Bound states of a waveguide junction with three leads

· ↑ · · ·
· A B · ·
· · C · ↑
D E F G H
· · I · ↓

The lettered columns are 4, 5, 4, 4 and 3 wide, and the rows, from the top, 4, 4, 3 and 4 high. Each arrow continues its row or column to infinity. With hard walls, bound the eigenvalues λₙ of −∇² below the continuum.

Bounds are rounded outwards (lower ones down, upper ones up).

The leads are 3 and 5 wide, so the continuum's edge is π²/25 = 0.3947842. Cutting off the leads and separating these pieces, with Neumann conditions on all sides that aren't entirely wall, can only lower any level that lies below the edge:

piece | size | hard on | levels/π²
AB | 9×4 | left, right | (1/9)² + 0 = 1/81; too high: (2/9)² + 0 = 4/81
C | 4×4 | left, right | too high: (1/4)² + 0 = 1/16
DE | 9×3 | left, bottom, top | too high: (1/18)² + (1/3)² = 37/324
FI | 4×7 | bottom | 0 + (1/14)² = 1/196; too high: 0 + (3/14)² = 9/196
G | 4×3 | bottom, top | too high: 0 + (1/3)² = 1/9
H | 3×3 | right | (1/6)² + 0 = 1/36; too high: (1/6)² + (1/3)² = 5/36

With three values below 1/25, at most three levels lie there. Hard walls around BCFI give 241/3600, too high to show binding.

Hersch's method gives each shared border its own number p, and adds p∫ψ² over that border to the energy on one side and −p∫ψ² on the other, which changes nothing in total. Each rectangle then separates into intervals with these Robin coefficients at their ends (∞ at walls, 0 at leads), and the lettered part's energy is at least the lowest rectangle's level. The table gives each interval's two coefficients and its ground state, with rounded constants and coordinates measured within the rectangle, and adds up the exact levels, each rounded down.

cell | x ends: ground state | y ends: ground state | level ≥
A | (∞, 0.25): sin(0.421x) | (∞, 0): sin(πy/8) | 0.177 + 0.154 = 0.331
B | (−0.25, ∞): (4−x) | (0.52, ∞): sin(0.576(4−y)) | 0.332
C | (∞, ∞): sin(πx/4) | (0.1, −0.52): cosh(0.530y + 0.19) | 0.616 − 0.282 = 0.334
D | (∞, −0.87): sinh(0.868x) | (∞, ∞): sin(πy/3) | −0.754 + 1.096 = 0.342
E | (0.87, −0.87): exp(0.87x) | (∞, ∞): sin(πy/3) | −0.757 + 1.096 = 0.339
F | (0.87, 0.87): sin(0.517x + 0.54) | (0.54, −0.1): sin(0.252y + 0.44) | 0.267 + 0.063 = 0.330
G | (−0.87, −0.1): cosh(0.872(4−x) − 0.12) | (∞, ∞): sin(πy/3) | −0.761 + 1.096 = 0.335
H | (0.1, ∞): sin(0.580(3−x)) | (0, 0): 1 | 0.336
I | (∞, ∞): sin(πx/4) | (∞, −0.54): sinh(0.524y) | 0.616 − 0.275 = 0.341

The lowest is 0.330, which is below the edge and decides nothing.

Cut each lead off. A hard wall at the cut raises the levels. A Robin wall with the coefficient κ = √(t − ε), where t is that lead's threshold, can only lower any level that lies below the energy ε. With ε at the edge, finite elements (Lehmann–Goerisch from below, Ritz from above) bracket the count:

lead kept, in widths | Robin levels ≥ | hard levels ≤ | count | time
0 | 0.4042 | 0.5111 | 0 | 0.4 s
1/2 | 0.4055 | 0.4861 | 0 | 0.6 s
3/2 | 0.3999 | 0.4280 | 0 | 0.7 s

So no level lies below the edge.